Barta's bound for the XXZ model on a ring of 5 linked triangles

For 15 spins 1/2, H = Σ (−SᵢˣSⱼˣ − SᵢʸSⱼʸ + 2 SᵢᶻSⱼᶻ) over 20 bonds: the path 1–2–…–15, 1–3, 1–15, 4–6, 7–9, 10–12, 13–15. Bound the lowest energy E with total Sᶻ = 1/2, and the step from E to the lowest energy with Sᶻ = 3/2.

Bounds are rounded outwards (lower ones down, upper ones up) unless marked “about”, and the stars' minima are rounded down. Errors and the step's range come from the printed bounds.

Every exchange element is −1/2, though the graph has odd loops, so E ≥ min Hψ/ψ for any ψ > 0 on the 6435 configurations with 7 spins down. If a counts antiparallel bonds, ψ = 1 has Hψ/ψ = 10 − 1.5a. As a is at most 15 and averages 20×2×7×8/(15×14) = 32/3, −12.5 ≤ E ≤ −6.000.

Take ψ = tᵃ with t = 1.62. Exchanging an antiparallel bond's spins adds −½t^(the change in a) to the diagonal energy. The worst configuration at each a:
a | configurations | down spins of the worst | Hψ/ψ
15 | 90 | {1,3,5,7,9,11,13} | −5 − ½(4 + 9t⁻¹ + 2t⁻²) ≥ −10.159
14 | 405 | {1,3,5,7,9,12,13} | −4 − ½(2t + 6 + 6t⁻¹) ≥ −10.472
13 | 870 | {1,3,5,7,8,12,13} | −3 − ½(t² + 3t + 5 + 4t⁻¹) ≥ −10.477
12 | 1120 | {2,3,5,7,8,12,13} | −2 − ½(2t² + 4t + 4 + 2t⁻¹) ≥ −10.482
11 | 1100 | {1,2,5,6,7,12,13} | −1 − ½(3t² + 5t + 3) ≥ −10.487
10 | 990 | {2,3,4,6,7,12,13} | −½(4t² + 6t) ≥ −10.109
9 | 830 | {1,2,3,7,8,10,12} | 1 − ½(2t⁴ + 2t² + 3t⁻¹ + 2t⁻²) ≥ −9.819
8 | 535 | {1,2,3,7,8,11,12} | 2 − ½(2t⁴ + 2t² + 2t + 2) ≥ −10.132
7 | 280 | {1,2,3,7,8,9,12} | 3 − ½(3t⁴ + t² + 1 + t⁻¹ + t⁻²) ≥ −9.643
6 | 125 | {1,2,3,7,8,9,11} | 4 − ½(3t⁴ + t² + t + t⁻¹) ≥ −8.763
5 | 60 | {1,2,3,7,8,9,10} | 5 − ½(3t⁴ + t² + t) ≥ −7.454
4 | 20 | {1…6,11} | 6 − ½(2t⁴ + 2t) ≥ −2.508
3 | 10 | {1…7} | 7 − ½(t⁴ + t² + t) ≥ 1.434
So E ≥ −10.487. Raising t worsens the row a = 11, and lowering it a = 14. Numerically, those values of a hold 2.3% and 38% of the true state's weight.

For comparison, a star of d bonds with Sᶻ = m has its lowest level at −Δ/4 − ½√((d+1)²/4 + (Δ² − 1)m²) if |m| ≤ (d − 1)/2, where Δ = 2 is the zz coupling. Its polarized states, at Δd/4, lie higher. H is half the sum of the stars of 2 and 3 bonds around every site, with the minima −0.5 − ½√(1.5² + 3×0.5²) and −0.5 − ½√(2² + 3×1²), so E ≥ ½(−5×1.367 − 10×1.823) = −12.5325.

The eigenvector certifies −9.30405 ≤ E ≤ −9.30404. Barta's and Rayleigh's bounds, each optimized, with parameters counted after symmetry and errors relative to that upper end:
  tᵃ (1 parameter): −10.473 (13%) and −9.062 (2.6%)
  a factor per bond and site (4 parameters): −10.104 (8.6%) and −9.146 (1.7%)
  + pairs at distance 2 (6 parameters): −9.659 (3.8%) and −9.257 (0.51%)
  + all pairs (13 parameters, 0.1 s): −9.527 (2.4%) and −9.2994 (0.050%)
Rayleigh's best t is about 1.777, and at its unrounded value Barta's bound is about −14.5.

With 6 spins down, such functions give [−9.132, −8.8415]. So by them alone the step lies between −9.132 + 9.2994 = 0.1674 and −8.8415 + 9.527 = 0.6855. That sector's eigenvector certifies [−8.84952, −8.84951], and the two eigenvectors narrow the difference to [0.45452, 0.45454].